A three-state model of the C1–C2 spin correlation in vinyl chloride, bounded by hand

Vinyl chloride, C₂H₃Cl, is the planar all-trans zigzag CH₂–CH–Cl, numbered 1 to 3 in that order. Its chain bonds lie in the yz plane at ±30° to +y, with the even atoms towards +z, and all its angles are 120°. It has C1–C2 = 1.34, C2–Cl3 = 1.74 and C–H = 1.09 Å. Take the Coulomb Hamiltonian Ĥ of 4 π electrons (28 more are frozen) in 3 orbitals: π₁² π₂² of Hartree–Fock (RHF) in cc-pVDZ, and the virtual π combination closest to the STO-3G space. A is the C1–C2 spin correlation, the scalar product of the π spins on the two atoms. Atomic orbitals are the valence STO-3G functions, projected on the active orbitals and Löwdin-orthogonalized.

Keep only the RHF determinant Φ and the normalized parts π₂² → π₃² of ĤΦ and π₁ π₂ → π₃² of AΦ. In that order, rounding defines a finite model. With rows separated by semicolons, the energy above Φ's, in 0.01 Eh, is
H = [0, 11, 8; 11, 74, −16; 8, −16, 108],
and A = −0.3589 + 0.01B, with
B = [0, 26, 24; 26, 17, −17; 24, −17, 20].
Enclose ⟨B⟩ in the lowest eigenvector ψ of H, whose eigenvalue is E₀. Bounds are rounded outwards.

The bounds on s² and 2sΔ, and the second proof's energy U, are rounded up before they are used. Widths and the percentage come from the printed numbers.

Without its first row and column, H has Gershgorin discs that start at 74 − 16 = 58 and 108 − 16 = 92. By interlacing, its second eigenvalue is at least β = 58. The discs of B give −50 ≤ B ≤ 61. A trial vector with mean energy U and variance σ² is within an angle of ψ whose sine s obeys s² ≤ σ²/(σ² + (β − U)²). If B has mean b and variance Δ² in it, splitting ψ along and across it gives b − 2sΔ − s²(b + 50) ≤ ⟨B⟩ ≤ b + 2sΔ + s²(61 − b).

Φ itself has U = b = 0, σ² = 11² + 8² = 185 and Δ² = 26² + 24² = 1252. So s² ≤ 185/(185 + 58²) ≈ 0.0522, 2sΔ ≤ 16.2, and ⟨B⟩ lies in [−19, 20].

First-order perturbation theory gives (1, −11/74, −8/108), and 20 times that rounds to v = (20, −3, −1). Then v·v = 410, Hv = (−41, 14, 100) and Bv = (−102, 486, 511), so U = −962/410 ≈ −2.3463, σ² = 11877/410 − U² ≈ 23.463, b = −4009/410 ≈ −9.778 and Δ² = 507721/410 − b² ≈ 1143. So s² ≤ 23.463/(23.463 + 60.346²) ≈ 0.00641, 2sΔ ≤ 5.42, and ⟨B⟩ lies in [−16, −3].

Correcting each entry but the first by its residual over H_ii − U gives (20, −3 − 7/76.3, −1 − 97.7/110.3), and 5 times that rounds to v = (100, −15, −9). Then v·v = 10306, Hv = (−237, 134, 68) and Bv = (−606, 2498, 2475), so U = −26322/10306 ≈ −2.55405, σ² = 78749/10306 − U² ≈ 1.1179, b = −120345/10306 ≈ −11.677 and Δ² = 12732865/10306 − b² ≈ 1099. So s² ≤ 1.1179/(1.1179 + 60.554²) ≈ 0.000305, 2sΔ ≤ 1.16, and ⟨B⟩ lies in [−12.9, −10.4].

Correcting each entry but the first by its residual over H_ii − U gives (100, −15 − 95.7/76.6, −9 − 45/110.6), and 5 times that rounds to v = (500, −81, −47). Then v·v = 258770, Hv = (−1267, 258, 220) and Bv = (−3234, 12422, 12437), so U = −664738/258770 ≈ −2.5688372, σ² = 1720253/258770 − U² ≈ 0.048882, b = −3207721/258770 ≈ −12.396 and Δ² = 319443809/258770 − b² ≈ 1081. So s² ≤ 0.048882/(0.048882 + 60.569²) ≈ 1.34×10⁻⁵, 2sΔ ≤ 0.241, and ⟨B⟩ lies in [−12.64, −12.15].

A second proof needs no gap. If H + λB − L is positive, its mean in ψ gives λ⟨B⟩ ≥ L − E₀ ≥ L − U, with U = −2.56883 from the last v. Each L is just under the lowest eigenvalue of H + λB, found numerically, at the best of 12 round λ of each sign. For λ = 0.005 and L = −2.63258 that matrix is [2.63258, 11.13, 8.12; 11.13, 76.71758, −16.085; 8.12, −16.085, 110.73258]. Eliminating from the last row up, exactly but shown rounded, leaves [2.037142, 12.30951; 12.30951, 74.381075], and finally 2.037142 − 12.30951²/74.381075 ≈ 1×10⁻⁵. All pivots are positive, so ⟨B⟩ ≥ (−2.63258 + 2.56883)/0.005 = −12.75.

For λ = −0.005 and L = −2.50692 that matrix is [2.50692, 10.87, 7.88; 10.87, 76.42192, −15.915; 7.88, −15.915, 110.40692]. Eliminating from the last row up, exactly but shown rounded, leaves [1.944506, 12.005891; 12.005891, 74.127795], and finally 1.944506 − 12.005891²/74.127795 ≈ 7×10⁻⁶. All pivots are positive, so ⟨B⟩ ≤ (−2.50692 + 2.56883)/(−0.005) = −12.382.

The second proof's interval is 1.3 times narrower than the first proof's best. Together they put ⟨B⟩ in [−12.64, −12.382], and this model's ⟨A⟩ in [−0.4853, −0.48272]. Diagonalization (uncertified) gives E₀ = −2.56940, a second eigenvalue of 70.1 against β = 58, and ⟨B⟩ = −12.566, of whose size the width is 2.1%. With all ¹A′ states of these orbitals, ⟨A⟩ would be −0.495; the bounds cover neither the truncation nor the rounding.